Counting the bound states of the Gaussian-screened Coulomb potential

In the continuum in three dimensions, H = −∇² + V(r) (ħ = 1, mass ½), with V(r) = −80e^(−r²)/r. For E = 0, −50 and −200, limit the number N(ℓ) of levels below E with angular momentum ℓ, and the total Σ(2ℓ + 1)N(ℓ).

Limits and their constants are rounded outwards to the digits shown (lower ones down, upper ones up), before being turned into whole counts. The tables' limits and the percentages come from the printed numbers.

In t = ln r, N(ℓ) counts the levels of −d²/dt² − q below −λ², where λ = ℓ + ½ and q = r²(E − V). At E = 0, q = 80r e^(−r²), which peaks at r ≈ 0.71. As q ≤ 34.32 ≤ 6.5², only ℓ ≤ 5 can count (Hardy). Each nodal interval needs its own share of ∫q₊^p dt, where q₊ = max(q, 0) (Bargmann for p = 1, otherwise Glaser–Martin–Grosse–Thirring):
∫q₊ dt = 40√π ≈ 70.898, times 1/2, gives N ≤ 35.45/λ
∫q₊² dt = 1600, times 3/16, gives N ≤ 300.0/λ³
∫q₊⁴ dt = 1280000, times 945/8192, gives N ≤ 147700/λ⁷
∫√q₊ dt ≈ 19.282, times 2/π, gives N ≤ 12.28, as V is monotonic (Calogero–Cohn)
Solvable wells in t, with y ∝ r^b, give both limits. Morse's c + A(2y − y²) has ⌈(√A − √(λ² − c))/|b| − ½⌉ levels. Pöschl and Teller's c + Ay/(1 + y)² has ⌈(√(A + b²/4) − 2√(λ² − c))/b − ½⌉ levels. A negative count means none. Interval arithmetic proves:
(a) Aimed at ℓ = 4, y = (r/0.71)^(3/4) allows q ≥ −20.13 + 54(2y − y²), so N ≥ ⌈9.297 − 4√(λ² + 20.13)/3⌉.
(b) Aimed at ℓ = 0, y = r/0.77 allows q ≥ −0.05 + 32(2y − y²), so N ≥ ⌈5.156 − √(λ² + 0.05)⌉.
(c) Aimed at ℓ = 4, y = (r/0.66)^(5/2) allows q ≤ 12.19 + 92y/(1 + y)², so N ≤ ⌈3.370 − 4√(λ² − 12.19)/5⌉ for λ² > 12.19.
(d) Aimed at ℓ = 0, y = (r/0.44)^(3/2) allows q ≤ 0.24 + 168y/(1 + y)², so N ≤ ⌈8.156 − 4√(λ² − 0.24)/3⌉.
The table has the three integral limits that depend on λ, which are to be rounded down, and the lettered ones, which are to be rounded up. Then come the range that all the limits prove, Calogero and Cohn's included, and the true N from a validated node count.
ℓ | p=1 | p=2 | p=4 | (a) | (b) | (c) | (d) | proved | N
0 | 70.9 | 2400 | 19000000 | 3.27 | 4.60 | none | 8.03 | 5–9 | 6
1 | 23.7 | 88.9 | 8650 | 2.98 | 3.63 | none | 6.27 | 4–7 | 5
2 | 14.2 | 19.2 | 242 | 2.44 | 2.64 | none | 4.89 | 3–5 | 3
3 | 10.2 | 6.998 | 22.96 | 1.70 | 1.64 | 3.18 | 3.54 | 2–4 | 2
4 | 7.88 | 3.30 | 3.96 | 0.82 | 0.65 | 1.10 | 2.20 | 1–2 | 1
5 | 6.45 | 1.81 | 0.98 | −0.17 | −0.35 | −0.02 | 0.86 | 0 | 0
The total, 59, is bracketed by 5 + 12 + 15 + 14 + 9 = 55 and 9 + 21 + 25 + 28 + 18 = 101. For ℓ ≤ 5, Bargmann alone allows 408, and all the integrals 177. Numerically, as λ rises from ½, N drops at λ ≈ 0.661, 1.564, 2.486, 3.430, 4.393 and 5.374. These have Σλ ≈ 17.908 and Σλ³ ≈ 299.81, which are 51% and 99.9% of their Lieb–Thirring limits, 35.45 and 300.0.

At E = −50, q = 80r e^(−r²) − 50r², which peaks at r ≈ 0.43 and vanishes at 0.819. As q ≤ 19.36 ≤ 4.5², only ℓ ≤ 3 can count. The integrals are about 36.634, 467.82, 119360 and 13.257, so N ≤ 18.32/λ, 87.72/λ³, 13770/λ⁷ and 8.44.
(a) Aimed at ℓ = 0, y = r/0.39 allows q ≥ −0.02 + 16(2y − y²), so N ≥ ⌈3.500 − √(λ² + 0.02)⌉.
(b) Aimed at ℓ = 2, y = (r/0.34)^(5/2) allows q ≤ 4.19 + 76y/(1 + y)², so N ≤ ⌈3.023 − 4√(λ² − 4.19)/5⌉ for λ² > 4.19.
(c) Aimed at ℓ = 0, y = r/0.81 allows q ≤ 0.04 + 32(2y − y²), so N ≤ ⌈5.157 − √(λ² − 0.04)⌉.
ℓ | p=1 | p=2 | p=4 | (a) | (b) | (c) | proved | N
0 | 36.7 | 702 | 1770000 | 2.98 | none | 4.70 | 3–5 | 4
1 | 12.3 | 25.992 | 806 | 1.99 | none | 3.68 | 2–4 | 3
2 | 7.33 | 5.62 | 22.6 | 0.99 | 1.88 | 2.67 | 1–2 | 2
3 | 5.24 | 2.05 | 2.15 | −0.01 | 0.76 | 1.67 | 0–1 | 1
The total, 30, is bracketed by 3 + 6 + 5 = 14 and 5 + 12 + 10 + 7 = 34.

At E = −200, q = 40r(2e^(−r²) − 5r), which peaks at r ≈ 0.18 and vanishes at 0.353. As q ≤ 7.47 ≤ 3.5², only ℓ ≤ 2 can count. The integrals are about 14.649, 72.591, 2764.0 and 8.4633, so N ≤ 7.325/λ, 13.62/λ³, 318.9/λ⁷ and 5.39.
(a) Aimed at ℓ = 0, y = r/0.15 allows q ≥ −0.03 + 6.2(2y − y²), so N ≥ ⌈1.989 − √(λ² + 0.03)⌉.
(b) Aimed at ℓ = 2, y = r/0.18 allows q ≤ 1.07 + 6.4(2y − y²), so N ≤ ⌈2.030 − √(λ² − 1.07)⌉ for λ² > 1.07.
(c) Aimed at ℓ = 0, y = r/0.2 allows q ≤ 8(2y − y²), so N ≤ ⌈2.329 − λ⌉.
ℓ | p=1 | p=2 | p=4 | (a) | (b) | (c) | proved | N
0 | 14.7 | 109 | 40900 | 1.45 | none | 1.83 | 2 | 2
1 | 4.89 | 4.04 | 18.7 | 0.47 | 0.95 | 0.83 | 1 | 1
2 | 2.93 | 0.88 | 0.53 | −0.52 | −0.24 | −0.17 | 0 | 0
The total is exactly 2 + 3 = 5.